A lower bound from overlapping impurity models for a C₁₂H₁₂ non-Kekulé diradical with one pentagon in the Hubbard model

The molecule is C₁₂H₁₂, with the SMILES [CH2]C(=C)C(C([CH2])=C)=C1C=CC=C1. Its 12 carbons, numbered in that order, have one π orbital each, and the 12 bonds are 1–2–3, 4–5–6, 8–9–10–11–12, 2–4, 4–8, 5–7 and 8–12. The Hamiltonian is H = −t Σ hᵢⱼ + U Σ nᵢ↑nᵢ↓, where hᵢⱼ = Σσ (c†ᵢσ cⱼσ + h.c.) hops along a bond. Here t = 1 and U = 2, so energies are in units of t.

We bound E₀, the lowest energy of this finite lattice model with 12 π electrons, by writing H as small impurity models plus free electrons.

Bounds are rounded outwards (lower ones down, upper ones up). Gaps and their percentages come from the printed numbers.

The Hückel levels are −2.323, −1.841, −1.414, −0.814, −0.618, 0 (twice), 0.164, 1.414, 1.554, 1.618 and 2.261, so 12 free electrons leave an open shell, with two in the two orbitals at 0. The best determinant found, with Sᶻ = 1, gives −8.674 and a Lanczos vector of spin 1 over 853,776 determinants gives E₀ ≤ −9.343. The difference, 0.669, serves as the correlation energy.

Let P be the spin-summed density matrix of free electrons at a temperature τ. For τ = 0.2, the best of seven tried for single atoms, the chemical potential is −0.06 and the occupations, each rounded from its full value, are over 1.99 (×3), 1.95, 1.88, 0.84 (×2), 0.48 and under 0.01 (×4). In P, atom i is tied to just one other orbital, its bath fᵢ ∝ Σ Pᵢⱼcⱼ over j ≠ i. Since 2n↑n↓ = (n − 1)² + (n − 1), we take from H, for each atom, the two-orbital piece (nᵢ − 1)² − vΣσ(c†ᵢσfᵢσ + h.c.) + a(nᵢ − 1) + b(Σσ f†ᵢσfᵢσ − 1), with fᵢ normalized. What remains has no interaction, and the lowest energies of all the parts add up to a lower bound, although the fᵢ overlap. A piece's lowest energy is taken over all electron numbers. Below, fᵢ is row i of 100P, rounded and without its smallest entries, for the first of the equivalent atoms; v, a and b are tuned; and the slack is the piece's mean in the symmetry-averaged trial state less its bound.

atoms | fᵢ ∝ | v | a | b | energy ≥ | slack
1, 3, 6, 7 | 63c₂ − 13c₈ − 8c₅ + 6c₃ + 6c₁₀ + 6c₁₁ + 5c₄ − 3c₉ − 3c₁₂ | 0.19 | 0.22 | −0.11 | −0.1385 | 0.092
2, 5 | 63c₁ + 63c₃ + 43c₄ − 8c₆ − 8c₇ − 7c₉ − 7c₁₂ + 3c₁₀ + 3c₁₁ | 0.84 | 0.64 | 0.35 | −1.2662 | 0.069
4 | 55c₈ + 43c₂ + 43c₅ − 16c₁₀ − 16c₁₁ + 8c₉ + 8c₁₂ + 5c₁ + 5c₃ + 5c₆ + 5c₇ | 0.5 | −0.32 | −0.43 | −0.6221 | 0.081
8 | 55c₄ + 52c₉ + 52c₁₂ − 14c₁₀ − 14c₁₁ − 13c₁ − 13c₃ − 13c₆ − 13c₇ | 0.62 | 0.36 | 0.58 | −0.8453 | 0.057
9, 12 | 69c₁₀ + 52c₈ − 25c₁₂ − 15c₁₁ + 8c₄ − 7c₂ − 7c₅ − 3c₁ − 3c₃ − 3c₆ − 3c₇ | 0.37 | 0.03 | 0.29 | −0.4040 | 0.056
10, 11 | 69c₉ + 58c₁₁ − 16c₄ − 15c₁₂ − 14c₈ + 6c₁ + 6c₃ + 6c₆ + 6c₇ + 3c₂ + 3c₅ | 0.51 | 0.16 | 0.47 | −0.6526 | 0.046

The 12 pieces add up to at least −6.667. H's one-body matrix less theirs has eigenvalues e = −1.6782, −0.9875, −0.7389, −0.2572, −0.2542, −0.2536 (twice), −0.2427, −0.2396, −0.1828, −0.1826 and 0.7610, and the remainder is Σ e(n − 1) over those orbitals. With 12 electrons Σ e(n − 1) is at least −3.830, so E₀ ≥ −3.83 − 6.667 = −10.497. The 12 pieces' slacks add up to 0.848, which is 73% of the 1.154 between this and the upper bound.

With P unrounded, τ sets how far the baths reach. A piece can also be a bond with its baths (orthogonalized to it and each other), any one-body terms and tuned shares of U. Each bound is found and verified in about 0.1 s for atoms and 0.7 s for bonds, and gaps are shares of the correlation energy.

τ | neighbours' share of Σ Pᵢⱼ², i ≠ j | E₀ ≥ from 12 atoms | gap | E₀ ≥ from 12 bonds | gap
0.1 | 89% | −10.632 | 193% | −9.700 | 53%
0.2 | 92% | −10.436 | 163% | −9.707 | 54%
0.3 | 94% | −10.466 | 168% | −9.712 | 55%
0.5 | 97% | −10.578 | 185% | −9.713 | 55%
0.7 | 99% | −10.682 | 200% | −9.721 | 57%
1 | 99% | −10.814 | 220% | −9.736 | 59%
2 | 99.9% | −10.995 | 247% | −9.796 | 68%

At τ = 0.1, the 16 connected triples with their baths (up to six orbitals, 21 s) give E₀ ≥ −9.475, a gap of 20%. Without baths, the bounds and gaps are −13.807 (667%) for atoms, −12.449 (464%) for bonds, −11.049 (255%) for triples and −9.938 (89%) for connected sets of four. At best, −9.475 ≤ E₀ ≤ −9.343. At other U, the best of those temperatures give:

U | best determinant | E₀ ≤ | τ | E₀ ≥ from atoms | gap | τ | E₀ ≥ from bonds | gap
0.5 | −12.6370 | −12.6834 | 0.1 | −12.9547 | 585% | 0.1 | −12.7262 | 92%
1 | −11.275 | −11.457 | 0.2 | −12.040 | 320% | 0.1 | −11.577 | 66%
4 | −5.182 | −6.398 | 0.5 | −8.201 | 148% | 1 | −7.082 | 56%
8 | −2.710 | −3.660 | 2 | −5.380 | 181% | 2 | −4.229 | 60%